Gap of a valence-bond solid of spin 2

An infinite chain of sites A of spin 2 has H = Σhᵢ, with h = P(3) + 3P(4) on each bond, where P(J) projects two neighbours on total spin J. Bound the bulk gap Δ.

All bounds are rounded outwards (lower ones down, upper ones up). The percentage width comes from the printed bounds, as do the percentages after “at least”, which are rounded down.

The ground state Ω has n = 2 spin-½ singlets on AA, which caps J at 2, and is unique by the AKLT argument. With x = Sᵢ·Sᵢ₊₁:
AA: J = 0, 1, 2, 3, 4 has x = −6, −5, −3, 0, 4, so h = −(x + 6)(x + 5)(x + 3)(x − 7)/630

Upper bounds. The single mode ΣuᵢSᵢᶻΩ is orthogonal to Ω. Sᵢᶻ raises a bond's total spin J by at most 1, so the bond costs K|uᵢ − uᵢ₊₁|², with K the product of the top J's probability, the mean squared matrix element and the first penalty. Correlations are ⟨SᵢᶻSⱼᶻ⟩ = (Sᵢ+1)(Sⱼ+1)/3 times −n/(n+2) for each bond between.
bond | J: probability | squared element | K | −n/(n+2)
AA | 0: 1/5, 1: 9/20, 2: 7/20 | 2 → 3: 4/5 | 7/25 | −1/2
For uᵢ = (−1)ⁱ a cell has energy 28/25 and squared norm 8, so Δ ≤ 7/50. Optimizing a plane wave that alters Ω's matrix-product tensors on 1, 2, 3, 4 sites (6, 28, 122, 552 parameters, 4 s) gives Δ ≤ 7/50, 0.1119, 0.1103, 0.1100 at a phase per cell of π. On 3 sites, waves with Sᶻ = 0, 1, 2 give 0.1103, 0.1103, 0.280.

On three sites the penalized spins of the two bonds overlap by 6j symbols. The lowest sectors of h₁ + h₂ with several states in which both bonds can be penalized:
sites | total spin | bond spins | overlaps | least nonzero level
AAA | 1 | 3 × 3 | [[1/5]] | 4/5
AAA | 2 | 3,4 × 3,4 | [[1/2,3√7/70], [3√7/70,1/70]] | (175E² − 605E + 252)(175E² − 795E + 792) = 0, E = 0.4844
AAA | 3 | 3,4 × 3,4 | [[7/10,√21/14], [√21/14,1/14]] | (35E² − 108E + 18)(35E² − 172E + 180) = 0, E = (54 − 3√254)/35
AAA | 4 | 3,4 × 3,4 | [[1/2,√77/14], [√77/14,3/14]] | (7E − 20)(7E² − 36E + 30) = 0, E = (18 − √114)/7
AAA | 5 | 3,4 × 3,4 | [[−1/2,√3/2], [√3/2,1/2]] | 3
Over all sectors, listed or not, the nonzero levels are at least 0.1767 on AAA. As H² ≥ Σ(hᵢ + hᵢ₊₁)² − Σhᵢ², and h² is at most its largest weight times h, H² ≥ γH holds with γ = 0.1767 + 0.1767 − 3, which is not positive.

Lower bounds. Let εₘ be the least nonzero level of m consecutive terms with open ends. Terms more than 1 apart commute, so their products are ≥ 0, and ‖h‖ ≤ 3. Squaring the block and adding its translates, as Knabe did, then gives Δ ≥ (mεₘ − 3)/(m − 1), which no length below makes positive. More flexibly, a semidefinite program makes Σᵢⱼhᵢhⱼ/(m − |i − j|) − γΣhᵢ/m + Y⊗1 − 1⊗Y ≥ 0 on the block, where Y acts on the excited states of m − 1 terms, within each total spin. Over all translates Y cancels and only distant products are missing, so H² ≥ γH and Δ ≥ γ.
m | largest matrix | εₘ ≥ | its total spin | unknowns in Y | γ | seconds
2 | 5 | 0.1767 | 3 | 2 | fails (≈ −0.78) | 0.02
3 | 17 | 0.1642 | 2 | 33 | fails (≈ −0.022) | 0.07
4 | 70 | 0.1425 | 3 | 552 | 0.1020 | 0.6
5 | 295 | 0.1429 | 2 | – | not run | 0.2

What mattered at m = 4. Each version of that inequality is limited by a worst block state (uncertified), whose products at distance 0, 1, … add up to about the best γ, in units of its energy. With Y = 0 it has 17, 33, 33, 17% of its energy on successive terms, whereas Y forces equal shares.
version | % of its energy in the leading parts of h | products by distance | γ
Y = 0 | P(3): 96, P(4): 4 | 1.078, −1.344, 0.163, 0.001 | none
no products beyond distance 1 | P(3): 92, P(4): 8 | 1.153, −1.367 | none
full | P(3): 97, P(4): 3 | 1.066, −1.132, 0.165, 0.003 | 0.1020

So 0.1020 ≤ Δ ≤ 0.1100, a width of 7.3% of the upper bound. The bound from the best explicit u above is too high by at least 27%. The level ε₅ exceeds Δ by at least 29%.